Slicing a valley into transverse oscillators

(a) A particle in two dimensions has H = −∇² + V with V = x⁴ + (x² + 4)²y² (ħ²/2m = 1). E₀ is its lowest energy. Bound E₀ from below by solving for y at fixed x, and from above by a trial state.
(b) As in (a), with V = 2x⁴ + (x² + 4)²y².

Bounds are rounded outwards (lower ones down, upper ones up). Gaps and percentages come from the rounded numbers as printed.

(a) At fixed x the y oscillator has energy at least x² + 4. So E₀ is at least the lowest level of a particle on the line, for which now V = x⁴ + x² + 4. Its ground state is even, so work on x > 0. For real W(x), integrating ‖ψ′ + Wψ‖² by parts gives H = A†A + U, with A = d/dx + W and U = V + W′ − W² (W(0) = 0 leaves no boundary term). As A†A ≥ 0, E₀ ≥ inf U, and a number lies under U if the difference can be written with no negative term.

With W = ax, U = x⁴ + (1 − a²)x² + a + 4, and inf U is largest near a = 1.33. For W = 4x/3,
  W′ = 4/3 and W² = 16x²/9
  U = x⁴ − 7x²/9 + 16/3
  U − 31/6 = x⁴ − 7x²/9 + 1/6 = (x² − 7/18)² + 5/324 ≥ 0
so E₀ ≥ 31/6 > 5.166.

With W = bx² + ax, U = (1 − b²)x⁴ − 2abx³ + (1 − a²)x² + 2bx + a + 4, and inf U is largest near a = 1.31 and b = 0.267. For W = x²/4 + 13x/10,
  W′ = x/2 + 13/10 and W² = x⁴/16 + 13x³/20 + 169x²/100
  U = 15x⁴/16 − 13x³/20 − 69x²/100 + x/2 + 53/10
  U − 53/10 = 15x⁴/16 − 13x³/20 − 69x²/100 + x/2 = x(x − 4/5)²(15x/16 + 29/40) + (1/8)x(x − 13/25)² + 11x/5000 ≥ 0
so E₀ ≥ 53/10 = 5.3.

Upper bound, in the plane. Under ψ², let x and y be independent Gaussians with variances α and β, and means 0. The Gaussian has ⟨H⟩ = 1/(4α) + 1/(4β) + 3α² + β(3α² + 8α + 16), and α = 3/10 and β = 9/80 give E₀ ≤ 5/6 + 20/9 + 27/100 + 16803/8000 < 5.426.

So 5.300 ≤ E₀ ≤ 5.426, a gap of 2.3% of the zero-point energy. Numerically (uncertified) E₀ ≈ 5.3973. On the same scale the lower bounds 5.166 and 5.300 miss it by 4.3% and 1.8%, and the upper by 0.53%. The problem on the line has its level near 5.3924, so slicing causes 5.0% of the best lower bound's miss.

(b) At fixed x the y oscillator has energy at least x² + 4. So E₀ is at least the lowest level of a particle on the line, for which now V = 2x⁴ + x² + 4.

With W = ax, U = 2x⁴ + (1 − a²)x² + a + 4, and inf U is largest near a = 1.52. For W = 3x/2,
  W′ = 3/2 and W² = 9x²/4
  U = 2x⁴ − 5x²/4 + 11/2
  U − 53/10 = 2x⁴ − 5x²/4 + 1/5 = 2(x² − 5/16)² + 3/640 ≥ 0
so E₀ ≥ 53/10 = 5.3.

With W = bx² + ax, U = (2 − b²)x⁴ − 2abx³ + (1 − a²)x² + 2bx + a + 4, and inf U is largest near a = 1.49 and b = 0.416. For W = 2x²/5 + 3x/2,
  W′ = 4x/5 + 3/2 and W² = 4x⁴/25 + 6x³/5 + 9x²/4
  U = 46x⁴/25 − 6x³/5 − 5x²/4 + 4x/5 + 11/2
  U − 82/15 = 46x⁴/25 − 6x³/5 − 5x²/4 + 4x/5 + 1/30 = (x − 3/4)²(46x²/25 + 39x/25 + 11/200) + x/200 + 23/9600 ≥ 0
so E₀ ≥ 82/15 > 5.466.

Upper bound, in the plane. The Gaussian has ⟨H⟩ = 1/(4α) + 1/(4β) + 6α² + β(3α² + 8α + 16), and α = 1/4 and β = 9/80 give E₀ ≤ 1 + 20/9 + 3/8 + 2619/1280 = 65011/11520 < 5.644.

So 5.466 ≤ E₀ ≤ 5.644, a gap of 3.2% of the zero-point energy. Numerically (uncertified) E₀ ≈ 5.6117. On the same scale the lower bounds 5.300 and 5.466 miss it by 5.6% and 2.6%, and the upper by 0.58%. The problem on the line has its level near 5.6075, so slicing causes 2.9% of the best lower bound's miss.